The spin of four strongly repelling electrons on a seven-site cluster with 10 bonds

The seven sites have one orbital each, and the 10 bonds are 1–2–…–7, 1–4, 1–7, 2–4 and 2–5. The Hamiltonian is H = −t Σ hᵢⱼ + U Σ nᵢ↑nᵢ↓, where hᵢⱼ = Σσ (c†ᵢσ cⱼσ + h.c.) hops along a bond. Here t = 1, so energies are in units of t.

This finite Hubbard model holds four electrons, and E(S) is its lowest energy with total spin S. Which spin does the ground state have at large U, and from which U on can that be proved?

Each U that suffices for the proof is rounded up, as are bounds marked ≤. Ratios come from the printed numbers.

The one-electron levels are −3.13658, −1.24057, −0.61803, 0.24057, 1, 1.61803 and 2.13658. The fully polarized state fills the lowest four, for an energy of −4.7546 at any U. Let T be the hopping, P project on states with no doubly occupied site, and Q = 1 − P. At U = ∞ only PTP is left.

S | multiplets in P | in Q | lowest of T | lowest of PTP
0 | 70 | 126 | −8.7543 | −5.4524
1 | 105 | 105 | −8.1318 | −5.6538
2 | 35 | 0 | −4.7546 | −4.7546

The triplet wins at U = ∞, and since that state feels no repulsion, its energy E* ≈ −5.6538 is an upper bound at every U. For another spin, let γ be the height of PTP above E*, and κ the depth of T below E*, so that Q(H − E*)Q ≥ U − κ. With B = QTP, the Schur complement shows that this spin lies above E* once U > κ + ‖B(PTP − E*)⁻¹B†‖, and more crudely once U > κ + ‖B‖²/γ. For S = 0 the crude value is about 3.1005 + 19.78/0.2014. Keeping all of QHQ gives the exact U at which the spin passes E*. Each value is rounded up and verified (0.03 s in all), and covers every larger U. S = 2 has no states in Q, and stays above E*.

S | κ | γ | ‖B‖² | U that suffices: crude | with the resolvent | with all of QHQ
0 | 3.1005 | 0.2014 | 19.78 | 102 | 65.5 | 59.3

So the ground state is a triplet for every U ≥ 59.3. The crude test asks for 1.72 times that, and the resolvent for 1.10 times. The triplet's own energy is lower at finite U, and an upper bound found at one U holds for all smaller U. Using it in place of E* extends the proof a step at a time.

from U | E(1) ≤ | first other spin to reach it | proved down to U
59.3 | −5.8261 | 0 | 30.9
30.9 | −5.9726 | 0 | 21.5
21.5 | −6.0962 | 0 | 16.9
16.9 | −6.1987 | 0 | 14.2
14.2 | −6.2835 | 0 | 12.4
12.4 | −6.3558 | 0 | 11.2
11.2 | −6.4134 | 0 | 10.4
10.4 | −6.4572 | 0 | 9.72

Together these prove S = 1 for all U ≥ 9.72, where we stop. Uncertified values of E(S) − E*, for the spins that depend on U, are:

U | S = 0 | S = 1
2 | −2.130 | −1.851
5 | −1.361 | −1.288
10 | −0.782 | −0.827
20 | −0.353 | −0.471
50 | −0.036 | −0.203
100 | 0.080 | −0.104
200 | 0.140 | −0.052

Other electron numbers N < 7 go the same way. Near ties at U = ∞ are left undecided.

N | E* | other S | κ | γ | ‖B‖² | U with the resolvent | with all of QHQ
2 | −5.0157 (S = 0) | 1 | −0.6386 | 0.6386 | 0.00 | 0 | 0
3 | −5.6546 (S = 1/2) | 3/2 | −0.6594 | 0.6594 | 0.00 | 0 | 0
5 | −4.5495 (S = 3/2) | 1/2 | 4.8228 | 0.0696 | 20.35 | 219 | 212
5 | the same | 5/2 | −0.7949 | 0.7949 | 0.00 | 0 | 0
6 | −2.712 (S = 0 or 1, within 0.01) | – | – | – | – | – | –